Moment hierarchy for the spin-1/2 XY model in a field on the triangle-decorated PtS net, J = (1, 1, 1), h = 1.5

Spins 1/2 with Pauli matrices X, Y, Z sit on the infinite PtS net with an extra site joined to both ends of every bond. Its 3D cell has twelve sites (A1, A2, B1, B2, C1 to C8), and B1(0,−1,0) is B1 shifted by (0,−1,0) cells. Each cell's 24 bonds form three symmetry classes:
class 1, J₁ = 1: A1–B1, A1–B1(0,−1,0), A1–B2(0,0,1), A1–B2(0,−1,1), A2–B1, A2–B1(−1,0,0), A2–B2, A2–B2(−1,0,0) (original bonds, making a connected net)
class 2, J₂ = 1: A1–C2(0,−1,1), A1–C4, A1–C6, A1–C7, A2–C1, A2–C3, A2–C5(−1,0,0), A2–C8 (making four-arm stars)
class 3, J₃ = 1: B1–C1, B1–C3(1,0,0), B1–C6(0,1,0), B1–C7, B2–C2, B2–C4(0,0,−1), B2–C5, B2–C8 (making four-arm stars)
H = Σ J (XᵢXⱼ + YᵢYⱼ) − h Σ Zᵢ counts each bond once, with h = 1.5. Bound the ground-state energy per site, e.

Bounds and proved ranges are rounded outwards (lower ends down, upper ends up). Gaps and percentages come from the printed numbers.

Let t₁, t₂, t₃ be the means of ⟨XX + YY⟩ over each class and m(A), m(B), m(C) those of ⟨Z⟩ over each letter's sites. Then e = (2/3)t₁ + (2/3)t₂ + (2/3)t₃ − 0.25 m(A) − 0.25 m(B) − m(C). Averaged over spin rotations about z, a bond has ⟨XX⟩ = ⟨YY⟩ = t/2. Squares give a first bound. Products are symmetrized, so that anticommuting strings cancel, and a string outside H is bounded by ±1.
Call A1 site 0 and B1, B1(0,−1,0), B2(0,0,1), B2(0,−1,1), C4, C6, C7, C2(0,−1,1) sites 1 to 8, with T₁ = X₀X₁+X₀X₂+X₀X₃+X₀X₄+Y₀Y₁+Y₀Y₂+Y₀Y₃+Y₀Y₄, T₂ = X₀X₅+X₀X₆+X₀X₇+X₀X₈+Y₀Y₅+Y₀Y₆+Y₀Y₇+Y₀Y₈ and T₃ = Z₀. For V = −1.99 − 0.23 T₁ − 0.07 T₂ + T₃,
  0 ≤ V² = 3.9601 + 0.9154 T₁ + 0.2786 T₂ − 3.98 T₃ + 0.0529 T₁² + 0.0322 T₁T₂ − 0.46 T₁T₃ + 0.0049 T₂² − 0.14 T₂T₃ + T₃².
On average T₁ = 4t₁, T₂ = 4t₂, T₃ = m(A), T₁² ≤ 40, T₁T₂ ≤ 24 + 4t₃, T₁T₃ = 0, T₂² ≤ 40, T₂T₃ = 0 and T₃² = 1, so 3.6616 t₁ + 1.1144 t₂ + 0.1288 t₃ − 3.98 m(A) ≥ −8.0449.
Call B1 site 0 and A1, A2, A1(0,1,0), A2(1,0,0), C1, C7, C3(1,0,0), C6(0,1,0) sites 1 to 8, with T₁ = X₀X₁+X₀X₂+X₀X₃+X₀X₄+Y₀Y₁+Y₀Y₂+Y₀Y₃+Y₀Y₄, T₂ = X₀X₅+X₀X₆+X₀X₇+X₀X₈+Y₀Y₅+Y₀Y₆+Y₀Y₇+Y₀Y₈ and T₃ = Z₀. For V = −1.99 − 0.23 T₁ − 0.07 T₂ + T₃,
  0 ≤ V² = 3.9601 + 0.9154 T₁ + 0.2786 T₂ − 3.98 T₃ + 0.0529 T₁² + 0.0322 T₁T₂ − 0.46 T₁T₃ + 0.0049 T₂² − 0.14 T₂T₃ + T₃².
On average T₁ = 4t₁, T₂ = 4t₃, T₃ = m(B), T₁² ≤ 40, T₁T₂ ≤ 24 + 4t₂, T₁T₃ = 0, T₂² ≤ 40, T₂T₃ = 0 and T₃² = 1, so 3.6616 t₁ + 0.1288 t₂ + 1.1144 t₃ − 3.98 m(B) ≥ −8.0449.
Call C1 site 0 and A2, B1 sites 1 to 2, with T₁ = X₀X₁+Y₀Y₁, T₂ = X₀X₂+Y₀Y₂ and T₃ = Z₀. For V = −1.69 − 0.59 T₁ − 0.59 T₂ + T₃,
  0 ≤ V² = 2.8561 + 1.9942 T₁ + 1.9942 T₂ − 3.38 T₃ + 0.3481 T₁² + 0.6962 T₁T₂ − 1.18 T₁T₃ + 0.3481 T₂² − 1.18 T₂T₃ + T₃².
On average T₁ = t₂, T₂ = t₃, T₃ = m(C), T₁² ≤ 4, T₁T₂ = t₁, T₁T₃ = 0, T₂² ≤ 4, T₂T₃ = 0 and T₃² = 1, so 0.6962 t₁ + 1.9942 t₂ + 1.9942 t₃ − 3.38 m(C) ≥ −6.6409.
Multiplying by 0.06281, 0.06281 and 0.2951 and adding gives e ≥ −2.97033 + R, with the remainder R = 0.00125 t₁ + 0.0001 t₂ + 0.0001 t₃ − 0.00002 m(A) − 0.00002 m(B) − 0.00257 m(C) (rounded away from zero). Since t₁ ≥ −2, t₂ ≥ −2, t₃ ≥ −2, m(A) ≤ 1, m(B) ≤ 1 and m(C) ≤ 1, R ≥ −0.00551. So e ≥ −2.9759.

Any state bounds e from above. These repeat a unit along the given cell vectors, perhaps with commuting or disjoint gates on top, so that interval arithmetic can evaluate them on the infinite lattice.
optimized unit | repeated by | e ≤
twelve unentangled spins | (1,0,0) (0,1,0) (0,0,1) | −1.7604
twelve spins with 24 commuting gates exp(−iθSᶻSᶻ), one a bond, in local axes | (1,0,0) (0,1,0) (0,0,1) | −1.8411
one 16-site and one 8-site cluster | (1,0,0) (0,1,1) (0,1,−1) | −1.8260
one 14-site and one 10-site cluster joined by five 4-site gates | (1,0,0) (0,2,0) (0,0,1) | −1.8673

The matrix ⟨P†Q⟩ over any list of operators is positive semidefinite in every state. A ground state averaged over symmetries keeps its energy, so entries can be equated under translations and 16 point operations, and many vanish or coincide by spin symmetries and time reversal. Optimizing over the remaining entries, or moments, is a semidefinite program, whose dual certificate is verified in interval arithmetic. Lists are centred on A1, B1 and C1, with 1 included, and reach is the sum of an operator's sites' distances from the centre, in bonds. For example, with A1, B1, C4, B1(0,−1,0) as sites 0 to 3, the matrix's real part includes
P \ Q | X₀ | X₁ | X₂ | iZ₀Y₂ | iZ₀Y₃
X₀ | 1 | (1/2)t₁ | (1/2)t₂ | (1/2)t₂ | (1/2)t₁
X₁ | (1/2)t₁ | 1 | ⟨X₁X₂⟩ | 0 | 0
X₂ | (1/2)t₂ | ⟨X₁X₂⟩ | 1 | −⟨Z₀Z₂⟩ | 0
iZ₀Y₂ | (1/2)t₂ | 0 | −⟨Z₀Z₂⟩ | 1 | ⟨Y₂Y₃⟩
iZ₀Y₃ | (1/2)t₁ | 0 | 0 | ⟨Y₂Y₃⟩ | 1

rung | operators added (how many at each centre) | moments | e ≥ | relative gap to −1.8673 | seconds
1 | X, Y, Z to reach 1 (27+27+9); H's own bond strings to reach 1 (16+16+4) | 62 | −2.0831 | 12% | <0.1
2 | X, Y, Z to reach 2 (93+93+45); H's own bond strings to reach 4 (96+96+44) | 790 | −2.0818 | 11% | 1
3 | other Pauli strings on bonds to reach 2 (84+84+21) | 1255 | −1.9486 | 4.4% | 2
4 | X, Y, Z to reach 3 (249+249+138); other Pauli strings on bonds to reach 4 (336+336+154) | 4384 | −1.9309 | 3.4% | 40

Starting from rung 3's −1.9486, each group of operators is either dropped or extended by one shell, and the extensions' gains were used to choose rung 4:
operators | e ≥ if dropped | next reach (how many) | moments | e ≥ if extended
X, Y, Z | −1.9708 | 3 (249+249+138) | 2274 | −1.9418
H's own bond strings | −1.9755 | 5 (208+208+112) | 2331 | −1.9467
other Pauli strings on bonds | −2.0818 | 3 (252+252+105) | 2361 | −1.9356
Dropping other Pauli strings on bonds costs most, 0.1332 or 164% of that rung's gap. Of the extensions that were run, that of other Pauli strings on bonds gains most, 0.013 or 16% of that rung's gap.

Rung 4 raises the −2.9759 worked out above to −1.9309, with a separate certificate that isn't printed. So −1.9309 ≤ e ≤ −1.8673, which is 0.1069 to 0.1705 below the unentangled state's −1.7604. Minimizing and maximizing a mean under rung 3 and e ≤ −1.8673 bounds it too.
symmetry-averaged mean | rung 4, uncertified | best trial state | proved range
t₁ | −0.998 | −0.895 | −1.175 to −0.624
t₂ | −0.187 | −0.167 | −0.699 to 0.300
t₃ | −0.187 | −0.167 | not run
m(A) | 0.161 | 0.193 | not run
m(B) | 0.161 | 0.194 | not run
m(C) | 0.936 | 0.952 | ≥ 0.723
XX on A1–C2(0,0,1) (2 steps) | 0.020 | not run | −0.257 to 0.372
XX on A1–C1 (2 steps) | 0.035 | not run | −0.219 to 0.337
XX on A1–C3 (3 steps) | −0.011 | not run | −0.401 to 0.388
XX on A1–B1(1,0,0) (3 steps) | −0.375 | not run | not run
XX on A1–A1(1,0,0) (4 steps) | 0.362 | not run | not run

At other values of h, rung 3 and a state with commuting gates, its repeating unit and angles chosen afresh for each row, give these bounds, beside some of the rung's uncertified means:
h | e ≥ | e ≤ | relative gap | m(A) | m(B) | m(C) | XX on A1–C2(0,0,1)
0 | −1.2907 | −1.0624 | 21% | 0.00 | 0.00 | 0.00 | −0.12
0.5 | −1.3790 | −1.1744 | 17% | −0.06 | −0.06 | 0.60 | 0.06
1 | −1.6319 | −1.4893 | 9.6% | 0.02 | 0.02 | 0.87 | 0.03
2 | −2.3040 | −2.2206 | 3.8% | 0.29 | 0.29 | 0.97 | 0.01
2.5 | −2.6900 | −2.6260 | 2.4% | 0.41 | 0.41 | 0.99 | 0.01
3.5 | −3.5420 | −3.5146 | 0.78% | 0.73 | 0.73 | 1.00 | 0.0003